Choosing N-representability conditions beyond P, Q and G: 8 electrons in 8 orbitals of iminoborane with its N–B–H3 angle at 180°

Iminoborane (BH₂N, SMILES B=N), with its N–B–H3 angle set to 180°. It lies in the xy plane. Bond lengths in Å: B–N 1.24; B–H3 1.14; N–H4 0.99. We keep 8 electrons in 8 localized RHF/6-31G orbitals, and freeze the other 6. Filled in the mean field: 1 = σ(N–H4), 2 = σ(B–H3), 3 = πz(B–N), 4 = π(B–N). Empty: 5 = π*(B–N), 6 = πz*(B–N), 7 = σ*(N–H4), 8 = σ*(B–H3).

H = Σ h_pq E_pq + ½ Σ (pq|rs)(E_pq E_rs − δ_qr E_ps), where E_pq = a_p†a_q + b_p†b_q, and a and b annihilate up and down electrons. Our bounds are for this finite model, defined by these rounded integrals, with h_pq = h_qp, (pq|rs) = (qp|rs) = (rs|pq) and all others zero. Repulsion integrals under 8 were replaced by their mean field. All energies are in millihartree.
h11 = −3921, h22 = −2795, h33 = −3423, h44 = −3423, h55 = −2786, h66 = −2786, h77 = −2696, h88 = −1924, h12 = 19, h17 = −541, h18 = −64, h28 = −219, h36 = 429, h45 = 429, h78 = −16
(11|11) = 772, (11|22) = 202, (11|33) = 494, (11|44) = 494, (11|55) = 375, (11|66) = 375, (11|77) = 695, (11|88) = 211, (22|22) = 635, (22|33) = 285, (22|44) = 285, (22|55) = 389, (22|66) = 389, (22|77) = 189, (22|88) = 624, (33|33) = 537, (33|44) = 490, (33|55) = 416, (33|66) = 446, (33|77) = 446, (33|88) = 295, (44|44) = 537, (44|55) = 446, (44|66) = 416, (44|77) = 446, (44|88) = 295, (55|55) = 464, (55|66) = 426, (55|77) = 342, (55|88) = 393, (66|66) = 464, (66|77) = 342, (66|88) = 393, (77|77) = 696, (77|88) = 197, (88|88) = 660
(13|13) = 40, (14|14) = 40, (15|15) = 25, (16|16) = 25, (17|17) = 171, (23|23) = 8, (24|24) = 8, (25|25) = 38, (26|26) = 38, (28|28) = 147, (34|34) = 24, (35|35) = 11, (36|36) = 117, (37|37) = 19, (45|45) = 117, (46|46) = 11, (47|47) = 19, (56|56) = 19, (57|57) = 14, (58|58) = 27, (67|67) = 14, (68|68) = 27
(11|17) = 66, (11|18) = 19, (11|28) = 29, (11|36) = −158, (11|45) = −158, (22|17) = 30, (22|28) = −40, (22|36) = 77, (22|45) = 77, (22|78) = −11, (33|17) = 116, (33|18) = 11, (33|28) = 50, (33|36) = −103, (33|45) = −89, (44|17) = 116, (44|18) = 11, (44|28) = 50, (44|36) = −89, (44|45) = −103, (55|17) = 86, (55|28) = 68, (55|36) = −10, (66|17) = 86, (66|28) = 68, (66|45) = −10, (77|18) = 17, (77|28) = 26, (77|36) = −138, (77|45) = −138, (88|17) = 33, (88|27) = 8, (88|28) = −66, (88|36) = 74, (88|45) = 74, (88|78) = −12
(13|16) = −30, (13|37) = 23, (13|67) = −20, (14|15) = −30, (14|47) = 23, (14|57) = −20, (15|47) = −18, (15|57) = 17, (16|37) = −18, (16|67) = 17, (17|28) = 8, (17|36) = −53, (17|45) = −53, (23|26) = 17, (23|68) = 14, (24|25) = 17, (24|58) = 14, (25|48) = 13, (25|58) = 29, (26|38) = 13, (26|68) = 29, (28|36) = 17, (28|45) = 17, (34|56) = 15, (35|46) = 11, (36|45) = 94, (37|67) = −15, (38|68) = 12, (47|57) = −15, (48|58) = 12

How cheaply can we bound the energy E of the lowest singlet to within 5? The variational 2-RDM (two-electron reduced density matrix) lower bound, or bootstrap, is a semidefinite program. Its unknowns are the one- and two-body moments (expectation values), and it minimizes ⟨H⟩ under conditions that the true state meets. The moments that it finds, the minimizer, need not be those of any state. They can be taken real, and averaged over spin rotations and the changes of orbitals' signs that leave H unchanged. We start with the sum rules ⟨N⟩ = 8, ⟨E_pq N⟩ = 8⟨E_pq⟩ and ⟨S²⟩ = 0, and with ⟨O†O⟩ ≥ 0 for every O that removes two electrons (the P condition), adds two (Q) or moves one (G). At each step we try further conditions, going on to larger ones, up to a limit, if none gains much. We shortlist them by their results, and from that list keep the cheapest that meets the target, or else the cheapest that gains at least half as much as the best.

For orbital 1, say, α1 = a1†a1, β1 = b1†b1, α1′ = 1 − α1, n1 = E11, m1 = 2 − n1, S1 is its spin, and z1, s1 and d1 project on zero, single and double occupation. A configuration lists the number of electrons in each orbital. The upper bound comes from a truncated configuration-interaction (CI) trial state, here CI with a fixed number of electrons in each group of orbitals (2 in {1,7}, 2 in {2,8}, 2 in {3,6}, 2 in {4,5}), at −15971.71. Its main configurations, with their weights rounded down, are 22220000 93.1%, 22111100 1.9%, 22202000 1.2%, 22020200 1.2%, 02220020 0.62%, 20220002 0.54%. We build several such states with the help of full CI, which is affordable here, and pick one with a small error. Full CI also guides the search, by showing how much is left to gain. Numbers are computed in floating point unless they are called proved. Proved bounds are rounded outwards. Unproved energies and gains can be off by 1 in their last digit, as we round them so that they add up. Working uses the printed numbers, an expectation value given without working uses the unrounded moments, and a 0 may be a small number rounded.

Step 1. P, Q and G give −15984.54, which leaves a gap of 12.83. We show a few of the moments, rounded, in units of 10⁻⁴. We mostly pick ones that differ a lot from the trial state's, or that a test below depends on.
moment | meaning | trial state | minimizer
z2 | σ(B–H3) empty | 59 | 93
m1m2 | holes in σ(N–H4) times holes in σ(B–H3) | 3 | 236
m2n6 | holes in σ(B–H3) times electrons in πz*(B–N) | 15 | 210
m2n7 | holes in σ(B–H3) times electrons in σ*(N–H4) | 3 | 252
m2n8 | holes in σ(B–H3) times electrons in σ*(B–H3) | 251 | 336
S2·S3 | spin correlation of σ(B–H3) and πz(B–N) | −5 | −17
E63E54 | electrons from πz(B–N) to πz*(B–N) and from π(B–N) to π*(B–N) | −2697 | −3079
Against the trial state, the minimizer changes the terms of H that move no electrons by +13.5. Among the others, it saves most on moving two electrons from πz(B–N) and π(B–N) to π*(B–N) and πz*(B–N) (−7.0), then a pair from σ(N–H4) to σ*(N–H4) (−4.0), then a pair from σ(B–H3) to π*(B–N) (−2.6).
With K = n5 + n6 + n7 + n8 electrons excited, ⟨K(K − 1)⟩/⟨K⟩ would be 1 for double excitations alone. It is 1.09 in the trial state and 2.05 in the minimizer, whose excitations come in larger bunches.

To find the numbered tests, we scan thousands of simple inequalities at the minimizer, and pick a few that it breaks, favouring short ones with a large estimated gain.

(1) The spin of σ(B–H3) can't pair fully with πz(B–N) and π(B–N) at once. They have spin j ≤ 1, and its product with a spin ½ is at least −(j + 1)/2. So S2·(S3 + S4) ≥ −s2.
⟨s2 + S2·S3 + S2·S4⟩ = 6 + (−17) + (−17) = −28, which is impossible. The trial state gives 5.

(2) An odd number of electrons in σ(B–H3), πz*(B–N) and σ*(B–H3) leaves a net spin. With Y = m2 − n6 − n8 + 1 and T = S2 − S6 − S8, Y + 2Tz is odd, so its square is at least 1, and averaging over rotations gives 3Y² + 4T² ≥ 3.
⟨Y²⟩ = ⟨1 + 3 m2 − n6 − n8 + 2 z2 + 2 d6 + 2 d8 − 2 m2n6 − 2 m2n8 + 2 n6n8⟩ = 10000 + 3(192) − 633 − 169 + 2(93) + 2(189) + 2(76) − 2(210) − 2(336) + 2(99) = 9596
⟨T²⟩ = ⟨¾ s2 + ¾ s6 + ¾ s8 − 2 S2·S6 − 2 S2·S8 + 2 S6·S8⟩ = ¾(6) + ¾(255) + ¾(18) − 2(16) − 2(0) + 2(−7) ≈ 163
⟨3Y² + 4T² − 3⟩ = 3(9596) + 4(163) − 30000 = −560, which is impossible. The trial state gives 49.

Erdahl's T1 condition is ⟨O†O + OO†⟩ ≥ 0 for any sum O of products of three annihilators. The three-body terms cancel. T2 is like T1, but for products of a creator followed by two annihilators. T2′ extends T2 by letting each of its two squares add its own single annihilators, on any of the same orbitals, to O. Braces limit O to some orbitals. Three sets in braces give the orbitals for each of O's three factors. Doublet or quartet limits O to that spin. We can ask that a few orbitals have a positive reduced density matrix, with only the electron numbers and spins that the other orbitals can complete. Its higher moments are new unknowns, shared with any other condition on those orbitals.
A condition's cost is its number of Lagrange multipliers: one for an equation or inequality, and r(r + 1)/2 for each spin block with r rows, which makes 6304 for P, Q and G. Its least eigenvalue is that of its matrix at the current minimizer, in the moments' units, with a row for each distinct product of operators. Its gain is the rise in the bound when we add it and solve again. A density matrix has a row for each allowed state. Higher moments are chosen to make the least eigenvalue as large as possible, even where kept conditions share them.
To search for good orbitals for a type of condition, we estimate the gains of many choices, solve with up to three of the most promising, and list the best. Other candidates may just take the orbitals of a numbered test. In all we solve with 14 conditions, and list 9.
condition | cost | least eigenvalue | gain
(2) alone | 1 | – | 0.15
density matrix of {2,3,4} | 105 | −0.85 | 0.22
density matrix of {2,6,8} | 105 | −2.0 | 0.34
(1) for every choice of orbitals | 168 | – | 0.26
T1 on {2,5,6,8} | 220 | −32 | 1.04
T2′ on {2,3,4}†{2}{5,8} | 274 | −21 | 0.80
T1 on {2,4}{2,4,8}{4,5,7,8} | 328 | −42 | 0.55
quartet T2 on {2,3,4}†{2,4,5,6,8}{3,4,5,6,8} | 1035 | −29 | 2.14
T2 on {2,3,4}†{2,6}{1,2,5,8} | 1266 | −27 | 1.60
We keep quartet T2 on {2,3,4}†{2,4,5,6,8}{3,4,5,6,8}, and the gap falls to 10.69.

Step 2.
moment | meaning | trial state | minimizer
m1m2 | holes in σ(N–H4) times holes in σ(B–H3) | 3 | 289
m1n7 | holes in σ(N–H4) times electrons in σ*(N–H4) | 316 | 405
m2n7 | holes in σ(B–H3) times electrons in σ*(N–H4) | 3 | 285
m3n7 | holes in πz(B–N) times electrons in σ*(N–H4) | 34 | 152
E63E54 | electrons from πz(B–N) to πz*(B–N) and from π(B–N) to π*(B–N) | −2697 | −3032
⟨K(K − 1)⟩/⟨K⟩ is 2.01, against 1.09 in the trial state.

(3) This tests the amplitude for moving two electrons from σ(N–H4) and πz*(B–N) to πz(B–N) and σ*(N–H4) with the T1 operators u = a1b3a7, v = b1a3a7 and w = a1b1a6, writing (u,v) for ⟨u†v + vu†⟩.
(u,u) = ⟨α1β3α7 + α1′β3′α7′⟩ = ⟨½ n7 + ¼ m1m3 − ¼ m1n7 − ¼ m3n7 − ⅓ S1·S3 + ⅓ S1·S7 − ⅓ S3·S7⟩ = ½(218) + ¼(126) − ¼(405) − ¼(152) − ⅓(−7) + ⅓(−10) − ⅓(13) ≈ −4.1, which is already impossible
(v,v) = ⟨β1α3α7 + β1′α3′α7′⟩ = ⟨½ n7 + ¼ m1m3 − ¼ m1n7 − ¼ m3n7 − ⅓ S1·S3 − ⅓ S1·S7 + ⅓ S3·S7⟩ = ½(218) + ¼(126) − ¼(405) − ¼(152) − ⅓(−7) − ⅓(−10) + ⅓(13) = 11.25
(w,w) = ⟨α1β1α6 + α1′β1′α6′⟩ = ⟨½ n6 + z1 − ½ m1n6⟩ = ½(642) + 99 − ½(186) = 327
(u,v) = ⟨−a1†b3†b1a3⟩ = ⟨⅔ S1·S3⟩ = ⅔(−7) ≈ −4.7
(u,w) = ⟨a7†b3†b1a6⟩ = ⟨⅓ E31E76 + ⅙ E71E36⟩ = ⅓(288) + ⅙(−245) ≈ 55
(v,w) = ⟨−a3†a7†a6a1⟩ = ⟨−⅙ E31E76 + ⅙ E71E36⟩ = −⅙(288) + ⅙(−245) ≈ −89
For O = 2u − 2v − w, (O,O) = 4(−4.1) + 4(11.25) + 327 − 8(−4.7) − 4(55) + 4(−89) ≈ −183, which is impossible. The trial state gives 53.

We solve with 11 conditions, and list 6.
condition | cost | least eigenvalue | gain
T2 on {1,7}†{4,5}{1,7,8} | 378 | −37 | 0.61
T2′ on {1,3,6,8}†{1}{6,7} | 387 | −21 | 0.25
density matrix of {1,3,6,7} | 945 | −1.0 | 1.59
quartet T2 on {1,3,5,6,7} | 1275 | −28 | 0.78
quartet T2 on {1,3,4,5,7}†{1,5,6,7}{4,5,6,7} | 1275 | −27 | 0.91
T1 on {1,3,7}{1,5,7}{3,4,5,6,7} | 1312 | −26 | 1.88
We keep the density matrix of {1,3,6,7}, and the gap falls to 9.10.

Step 3.
moment | meaning | trial state | minimizer
m1m2 | holes in σ(N–H4) times holes in σ(B–H3) | 3 | 276
m1n7 | holes in σ(N–H4) times electrons in σ*(N–H4) | 316 | 374
m2n7 | holes in σ(B–H3) times electrons in σ*(N–H4) | 3 | 283
E41² | a pair from σ(N–H4) to π(B–N) | 0 | 93
E63E54 | electrons from πz(B–N) to πz*(B–N) and from π(B–N) to π*(B–N) | −2697 | −2920
⟨K(K − 1)⟩/⟨K⟩ is 1.89, against 1.09 in the trial state.

(4) This tests the amplitude for moving a pair from σ(N–H4) to π(B–N) with the T1 operators u = a1b1a7 and v = a4b4a7.
(u,u) = ⟨α1β1α7 + α1′β1′α7′⟩ = ⟨½ n7 + z1 − ½ m1n7⟩ = ½(210) + 84 − ½(374) = 2
(v,v) = ⟨α4β4α7 + α4′β4′α7′⟩ = ⟨½ n7 + z4 − ½ m4n7⟩ = ½(210) + 169 − ½(163) = 192.5
(u,v) = ⟨a4†b4†b1a1⟩ = ⟨½ E41²⟩ = ½(93) = 46.5
For O = 5u − v, (O,O) = 25(2) + 192.5 − 10(46.5) = −222.5, which is impossible. The trial state gives 216.

We solve with 25 conditions, and list 12. From a long list like this one we also drop some at random, but never the best of all.
condition | cost | least eigenvalue | gain
density matrix of {1,4,7} | 105 | −1.3 | 0.32
quartet T2 on {1,4,5,7} | 300 | −23 | 0.30
(4) for every choice of orbitals | 336 | – | 0.17
T2 on {1,4,5,7}†{1}{4,5,7} | 378 | −31 | 0.34
T1 on {1,3,4,5,7} | 875 | −30 | 1.08
density matrix of {1,4,5,7} | 945 | −1.1 | 1.39
T2 on {1,5,7}†{4,5,7}{1,4,5,7,8} | 2394 | −44 | 0.83
T1 on {1,3,4,5}{3,5,6,7}{1,4,5,6,7} | 2421 | −30 | 1.36
T2′ on {1,6,7,8}†{1,5,7}{4,5,7} | 2646 | −32 | 0.76
T1 on {1,3,4,5,6,7} | 2695 | −30 | 1.40
T1 on {1,3,4,5,6,7,8} | 6958 | −34 | 1.76
quartet T2 on {1,4,5,6,7,8}†{1,4,5,6,7,8}{3,4,5,6,7,8} | 8001 | −36 | 1.38
We keep T1 on {1,3,4,5,7}, and the gap falls to 8.02.

Step 4.
moment | meaning | trial state | minimizer
m1m2 | holes in σ(N–H4) times holes in σ(B–H3) | 3 | 209
m2n5 | holes in σ(B–H3) times electrons in π*(B–N) | 15 | 177
m2n7 | holes in σ(B–H3) times electrons in σ*(N–H4) | 3 | 215
E81n5 | an electron from σ(N–H4) to σ*(B–H3), times electrons in π*(B–N) | 0 | 199
E63E54 | electrons from πz(B–N) to πz*(B–N) and from π(B–N) to π*(B–N) | −2697 | −2865
Against the trial state, the minimizer changes the terms of H that move no electrons by +11.0. Among the others, it saves most on moving two electrons from πz(B–N) and π(B–N) to π*(B–N) and πz*(B–N) (−3.1), then a pair from σ(B–H3) to π*(B–N) (−2.3), then a pair from σ(B–H3) to πz*(B–N) (−2.3).
⟨K(K − 1)⟩/⟨K⟩ is 1.69, against 1.09 in the trial state.

(5) This tests the amplitude for moving an electron from σ(N–H4) to σ*(B–H3) with the T1 operators u = a2a5a8 and v = a1a2a5.
(u,u) = ⟨α2α5α8 + α2′α5′α8′⟩ = ⟨½ m2 − ¼ m2n5 − ¼ m2n8 + ¼ n5n8 + ⅓ S2·S5 + ⅓ S2·S8 + ⅓ S5·S8⟩ = ½(190) − ¼(177) − ¼(284) + ¼(82) + ⅓(6) + ⅓(1) + ⅓(−13) = −1.75, which is already impossible
(v,v) = ⟨α1α2α5 + α1′α2′α5′⟩ = ⟨½ n5 + ¼ m1m2 − ¼ m1n5 − ¼ m2n5 + ⅓ S1·S2 + ⅓ S1·S5 + ⅓ S2·S5⟩ = ½(633) + ¼(209) − ¼(99) − ¼(177) + ⅓(1) + ⅓(11) + ⅓(6) ≈ 306
(u,v) = ⟨−a8†a1α2′ + a8†a1α5⟩ = ⟨−⅙ E81m2 + ⅙ E81n5 − ⅙ E82E21 − ⅙ E51E85⟩ = −⅙(3) + ⅙(199) − ⅙(4) − ⅙(−81) = 45.5
For O = 7u − v, (O,O) = 49(−1.75) + 306 − 14(45.5) ≈ −417, which is impossible. The trial state gives 367.

We solve with 12 conditions, and list 9.
condition | cost | least eigenvalue | gain
T1 on {2}{5}{1,8} | 13 | −16 | 0.06
T1 on {2,3,5,6,8} | 875 | −14 | 0.68
density matrix of {1,2,5,8} | 945 | −1.0 | 0.41
T2 on {1,2,7,8}†{4,5}{1,2,8} | 1476 | −39 | 0.30
T2′ on {1,2,7,8}†{4,5}{1,2,8} | 2130 | −41 | 0.31
T1 on {1,3,4,5,6,7,8} | 6958 | −20 | 0.68
T2′ on {1,2,4,5,8} | 10455 | −71 | 0.47
all of T1 | 15792 | −34 | 2.21
T2 on {1,2,3,4,6,7,8}†{2,3,4,5,8}{2,3,4,5,8} | 17885 | −36 | 0.55
We keep all of T1, and the gap falls to 5.81.

Step 5.
moment | meaning | trial state | minimizer
n5 | electrons in π*(B–N) | 537 | 607
m1m2 | holes in σ(N–H4) times holes in σ(B–H3) | 3 | 80
m2n7 | holes in σ(B–H3) times electrons in σ*(N–H4) | 3 | 97
E52² | a pair from σ(B–H3) to π*(B–N) | 0 | −515
E63E54 | electrons from πz(B–N) to πz*(B–N) and from π(B–N) to π*(B–N) | −2697 | −2832
⟨K(K − 1)⟩/⟨K⟩ is 1.26, against 1.09 in the trial state.

We solve with 9 conditions, and list 7.
condition | cost | least eigenvalue | gain
T1 on {2,3,5,6,8} | 875 | 0.57 | 0.00
density matrices of {1,4,5,7} and {1,5,6,8} | 1890 | −0.22 | 0.23
T2 on {3,5,6,7,8}†{8}{1,2,3,4,5,7} | 2295 | −4.5 | 0.13
T1 on {1,2,3,4,5,6} | 2695 | 0.68 | 0.00
quartet T2 | 25200 | −8.3 | 0.64
T2′ on {1,3,4,5,6,7}†{1,3,4,5,6}{1,3,4,5,6,7,8} | 47730 | −14 | 1.38
T2 on {1,2,3,4,5,6,7,8}†{3,4,5,8}{2,4,5,6,7} | 50932 | −18 | 0.59
The last addition has cut the gain of T1 on {2,3,5,6,8} from 0.68 to 0.00. We keep T2′ on {1,3,4,5,6,7}†{1,3,4,5,6}{1,3,4,5,6,7,8}, and the gap falls to 4.43.

These five additions cost 66377, and meet the target. Leaving out each addition in turn would lose 0.28, 0.00, 0.00, 1.72 and 1.38. So quartet T2 on {2,3,4}†{2,4,5,6,8}{3,4,5,6,8}, the costliest that the target can spare, could now be dropped, which would save 1035 and leave a gap of 4.71. For comparison, P, Q and G would leave 6.27 with all of T1 at a cost of 15792, or 3.12 with all of T2′ at a cost of 164856.

For the conditions that we kept, the Lagrange multipliers write H as a constant plus terms with nonnegative expectation values (a sum-of-squares certificate, too long to print). Rounding them and the trial state, checking in exact arithmetic and rounding the result outwards proves −15976.14 ≤ E ≤ −15971.71.
Evaluating the certificate in the trial state shows where the remaining gap is, rounded so as to add up: 0.03 in P, 0.18 in Q, 0.50 in G, 0.14 in quartet T2 on {2,3,4}†{2,4,5,6,8}{3,4,5,6,8}, 0.04 in the density matrix of {1,3,6,7}, 2.27 in all of T1 and 1.27 in T2′ on {1,3,4,5,6,7}†{1,3,4,5,6}{1,3,4,5,6,7,8}. The other condition has under 0.01. Full CI gives −15974.32, so 2.61 of the gap is the trial state's own error.